Ground-space overlaps and the gap of a qutrit chain with a matrix-product ground state

On an infinite chain with the states |0⟩, |1⟩, |2⟩, Ω has amplitudes ⋯A(s₁)A(s₂)⋯, where
A(0) = [[0,2,0], [0,0,−3], [0,0,0]]
A(1) = [[2,0,0], [0,1,0], [0,0,−2]]
A(2) = [[0,0,0], [0,0,0], [3,0,0]]
In H = Σhᵢ, each h projects 3 adjacent sites on the kernel of their density matrix in Ω. Bound the bulk gap Δ.

All bounds are rounded outwards (lower ones down, upper ones up). Percentages come from the printed bounds.

The entries of A(s₁)A(s₂)A(s₃) give the 3-site states that occur in Ω:
(1,1): −18|002⟩ + 8|111⟩
(1,2): 2|011⟩ + 4|101⟩ + 8|110⟩
(1,3): 12|001⟩ − 6|010⟩ − 12|100⟩
(2,1): 18|012⟩ − 18|021⟩ − 9|102⟩
(2,2): −18|020⟩ + |111⟩
(2,3): −12|011⟩ + 6|101⟩ − 3|110⟩
(3,1): 12|112⟩ − 12|121⟩ + 12|211⟩
(3,2): −12|120⟩ + 6|201⟩ + 12|210⟩
(3,3): −8|111⟩ − 18|200⟩
They span 9 of 27 dimensions. Products of length 3 span all 3×3 matrices and 4 sites have exactly 9 zero-energy states. So on any longer stretch those differ only by their end indices, and Ω is the infinite chain's only one.

Lower bounds. Let εₘ be the least nonzero level of m consecutive terms with open ends. Terms more than 2 apart commute, so their products are ≥ 0, and ‖h‖ ≤ 1. Squaring the block and adding its translates, as Knabe did, then gives Δ ≥ (mεₘ − 2²)/(m − 2), which no length below makes positive. A semidefinite program also finds a γ for which H² − γH splits into positive m-term pieces and positive distant products, so Δ ≥ γ.
m | largest matrix | εₘ ≥ | unknowns in the program | γ | seconds
3 | 31 | 0.3431 | 218 | fails (≈ −0.19) | 0.1
4 | 90 | 0.3402 | 2115 | 0.190 | 2
5 | 252 | 0.3462 | – | not run | 0.2
6 | 728 | 0.3527 | – | not run | 2

The transfer map E(X) = ΣA(s)XA(s)ᵀ is [[4,4,0], [0,1,9], [9,0,4]] on X₁₁,X₂₂,X₃₃, [[2,−6], [0,−2]] on X₁₂,X₂₃ (likewise transposed) and −4 on X₁₃ (likewise transposed). From (x + 4)²(x + 2)²(x − 2)²(x − 10)(x² + x + 34) = 0 its top eigenvalue is λ = 10, with left eigenvector L = diag(9, 4, 6) and right R = diag(2, 3, 3). The next in modulus is 5.83e^(±0.53πi), so the correlation length is 1.85.

Inner products of n-site ground states are entries of Eⁿ, here block by block:
E²: [[16,20,36], [81,1,45], [72,36,16]]; [[4,0], [0,4]]; 16
E³: [[388,84,324], [729,325,189], [432,324,388]]; [[8,−24], [0,−8]]; −64
They fix δ = ‖G_XY G_YZ − G_XYZ‖, where G projects on the zero-energy states of adjacent stretches X, Y, Z. Following Fannes, Nachtergaele and Werner, cover the chain by blocks XY of m terms, s = |X| = |Z| sites apart. Each is at least εₘ(1 − G), and those projectors add up to an operator with gap at least 1 − 2δ. Averaging over the s placements gives Δ ≥ (s/m)εₘ(1 − 2δ):
3+2+3 sites: δ ≤ 0.447, Δ ≥ (3/3)·0.3431·0.106 ≥ 0.0363
3+3+3 sites: δ ≤ 0.338, Δ ≥ (3/4)·0.3402·0.324 ≥ 0.0826
4+3+4 sites: δ ≤ 0.277, Δ ≥ (4/5)·0.3462·0.446 ≥ 0.123
4+4+4 sites: δ ≤ 0.131, Δ ≥ (4/6)·0.3527·0.738 ≥ 0.173
Nachtergaele's martingale method instead sorts an excitation by the leftmost site Z at which it leaves the ground space. If YZ has n sites and m terms, X is infinite and δ√n < 1, then Δ ≥ εₘ(1 − δ√n)²/m:
∞+4+1 sites: δ ≤ 0.144, δ√5 ≤ 0.322, Δ ≥ 0.3431·0.678²/3 ≥ 0.0525
∞+5+1 sites: δ ≤ 0.107, δ√6 ≤ 0.263, Δ ≥ 0.3402·0.737²/4 ≥ 0.0461
∞+6+1 sites: δ ≤ 0.0498, δ√7 ≤ 0.132, Δ ≥ 0.3462·0.868²/5 ≥ 0.0521
∞+7+1 sites: δ ≤ 0.036, δ√8 ≤ 0.102, Δ ≥ 0.3527·0.898²/6 ≥ 0.0474

One site has density matrix [[18,0,0], [0,13,0], [0,0,9]]/40. A single mode Σₓe^(ikx)(Oₓ − ⟨O⟩)Ω is orthogonal to Ω, so Δ is at most its energy f/S, where f and S are the Fourier sums over all x of ⟨O₀†HOₓ⟩ and of the connected Cₓ = ⟨O₀†Oₓ⟩:
O | ⟨O⟩ | C₀, C₁, C₂ | f | k | S | Δ ≤
|0⟩⟨0| | 9/20 | 99/400, 0, −81/800 | 0.2525 − 0.03440 cos k − 0.08011 cos 2k | π/2 | 0.5474 | 0.608
|0⟩⟨1| | 0 | 13/40, 0, −63/1000 | 0.488 − 0.147 cos 2k | π/2 | 29/65 | 1.43
|0⟩⟨2| | 0 | 9/40, 0, 0 | 111/200 − (36/2125) cos 2k | 0 | 9/40 | 2.40
|1⟩⟨0| | 0 | 9/20, 0, −63/1000 | 0.827 − 0.127 cos 2k | π/2 | 297/520 | 1.68
|1⟩⟨1| | 13/40 | 351/1600, 27/1600, −27/8000 | 0.455 − 0.0850 cos k − 0.0595 cos 2k | 0 | 0.240 | 1.30
|1⟩⟨2| | 0 | 9/40, −9/100, 9/250 | 0.3112 − (297/2567) cos k + 0.05150 cos 2k | π | 21/40 | 0.912
|2⟩⟨0| | 0 | 9/20, 0, 0 | 1.2465 − (3/250) cos 2k | 0 | 9/20 | 823/300
|2⟩⟨1| | 0 | 13/40, −9/100, 9/250 | 0.683 − 0.219 cos k + 0.0627 cos 2k | π | 5/8 | 1.55
|2⟩⟨2| | 9/40 | 279/1600, −81/1600, −81/1600 | 0.227 − (21/125) cos k − (3/125) cos 2k | π/2 | 0.317 | 0.792
Optimizing a plane wave of one tensor that replaces the A's on 1, 2, 3, 4 sites (18, 54, 162, 486 parameters, 1 s) gives Δ ≤ 0.357, 0.350, 0.330, 0.328 at k = 25π/48, 25π/48, 13π/24, 13π/24.

So 0.190 ≤ Δ ≤ 0.328, a width of 42% of the upper bound. Overlapping blocks reach 53% of the upper bound, and the martingale method 16%.